3 to 12 fermions held together by a power-law potential in one dimension

N identical fermions move in the one-dimensional continuum at zero total momentum, with H = Σpᵢ²/2m + Σv(rᵢⱼ) over all pairs and v(r) = r^(5/2). Units are ħ = m = 1. They have two spin states. Bound the bottom E of the spectrum when these hold 2 + 1, 3 + 2, 4 + 4 or 6 + 6 particles.

Bounds are rounded outwards (lower ones down, upper ones up), with each boson energy in the summary rounded up. Gaps come from the printed numbers.

Pairs. At zero total momentum H is the sum over pairs of ap² + v with a = 2/N (Hall–Post), so an even pair is above that operator's lowest even level, and an odd pair above its lowest odd one. Even pairs outnumber odd ones by at most Σ(column − row) over the Young diagram whose columns are the spin populations.
Stars. H is also half the sum, over each choice of a central particle, of the others moving independently around it in ap² + v with a = 1/(N − 1) (Lévy-Leblond). They must fill its levels by Pauli's rule. Let Fₙ be the sum of the lowest n, and F′ₙ the same for particles that must vanish at the centre, which see each odd level twice. A spin state with n particles then contributes [(N − n)Fₙ + nF′ₙ₋₁]/2.
Upper bounds come from determinants of oscillator orbitals, the lowest being exp(−r²/2s). With Q quanta, their internal kinetic energy is (Q + (1/2)(N − 1))/2s, and their potential energy is a sum of Talmi integrals Iₖ, the means of v in the densities r²ᵏ exp(−r²/2s). As v is convex in r², any tangent α + λr² lies below it, and that solvable problem bounds E from the same side (envelope theory).

N = 2 + 1. At a = 2/3 the even and odd levels are at least 0.805 and 2.588. The diagram gives 0, so on average at least 1.5 of the 3 pairs are odd, and E ≥ 1.5 × 0.805 + 1.5 × 2.588 ≥ 5.089. At a = 1/2 the lowest states are at or above 0.686, 2.205 and 3.896, so E ≥ 0.5 F₂ + F′₁ + F₁ = 0.5 × 2.891 + 1 × 2.205 + 1 × 0.686 ≥ 4.336. The determinant has Q = 1 and ⟨H⟩ = 1/s + (3/2)I₀ + (3/2)I₁. At s = 0.353, I₀, I₁, … ≈ 0.33556, 1.1745, so ⟨H⟩ ≈ 2.833 + 2.265 and E ≤ 5.098. The tangent at r = 0.869 has α ≈ −0.17599 and λ ≈ 1.1653, so E ≥ 3α + 2√(6λ) ≥ 4.760.

N = 3 + 2. At a = 2/5 the even and odd levels are at least 0.606 and 1.948. The diagram gives −2, so at least 6 of the 10 pairs are odd, and E ≥ 4 × 0.606 + 6 × 1.948 ≥ 14.11. At a = 1/4 the lowest states are at or above 0.466, 1.500, 2.651 and 3.848, so E ≥ F₃ + 1.5 F′₂ + 1.5 F₂ + F′₁ = 1 × 4.617 + 1.5 × 3.000 + 1.5 × 1.966 + 1 × 1.500 ≥ 13.56. The determinant has Q = 4 and ⟨H⟩ = 3/s + (57/16)I₀ + (91/16)I₁ − (33/16)I₂ + (45/16)I₃. At s = 0.269, I₀, I₁, … ≈ 0.23892, 0.83621, 1.5331, 2.2996, so ⟨H⟩ ≈ 11.152 + 8.913 and E ≤ 20.07. The tangent at r = 0.93 has α ≈ −0.2085 and λ ≈ 1.205, so E ≥ 10α + 6√(10λ) ≥ 18.74.

N = 4 + 4. At a = 1/4 the even and odd levels are at least 0.466 and 1.500. The diagram gives −8, so at least 18 of the 28 pairs are odd, and E ≥ 10 × 0.466 + 18 × 1.500 ≥ 31.66. At a = 1/7 the lowest states are at or above 0.342, 1.099, 1.942, 2.820 and 3.728, so E ≥ 4 F₄ + 4 F′₃ = 4 × 6.203 + 4 × 5.018 ≥ 44.88. The determinant has Q = 12 and ⟨H⟩ ≈ 7.75/s + 210.7 s^(5/4). At s = 0.209, ⟨H⟩ ≈ 37.081 + 29.775 and E ≤ 66.86. The tangent at r = 0.995 has α ≈ −0.24689 and λ ≈ 1.2469, so E ≥ 28α + 15.5√(16λ) ≥ 62.31.

N = 6 + 6. At a = 1/6 the even and odd levels are at least 0.372 and 1.198. The diagram gives −24, so at least 45 of the 66 pairs are odd, and E ≥ 21 × 0.372 + 45 × 1.198 ≥ 61.72. At a = 1/11 the lowest states are at or above 0.266, 0.855, 1.511, 2.193, 2.900, 3.624 and 4.363, so E ≥ 6 F₆ + 6 F′₅ = 6 × 11.349 + 6 × 9.720 ≥ 126.41. The determinant has Q = 30 and ⟨H⟩ ≈ 17.75/s + 800.1 s^(5/4). At s = 0.167, ⟨H⟩ ≈ 106.29 + 85.42 and E ≤ 191.71. The tangent at r = 1.08 has α ≈ −0.3030 and λ ≈ 1.299, so E ≥ 66α + 35.5√(24λ) ≥ 178.21.

Summary. The first bound puts every pair in the even level. The gap is between the best lower bound and the upper one, relative to the trial state's kinetic energy.
N | no Pauli rule | parity | stars | envelope | upper bound | gap
2 + 1 | 2.415 | 5.089 | 4.336 | 4.760 | 5.098 | 0.32% (parity)
3 + 2 | 6.06 | 14.11 | 13.56 | 18.74 | 20.07 | 12% (envelope)
4 + 4 | 13.04 | 31.66 | 44.88 | 62.31 | 66.86 | 12% (envelope)
6 + 6 | 24.55 | 61.72 | 126.41 | 178.21 | 191.71 | 13% (envelope)
Subtracting the energy of a Gaussian state of as many bosons proves that antisymmetry costs at least 5.089 − 2.419 = 2.670 for N = 3, 18.74 − 6.08 = 12.66 for N = 5, 62.31 − 13.10 = 49.21 for N = 8 and 178.21 − 24.64 = 153.57 for N = 12.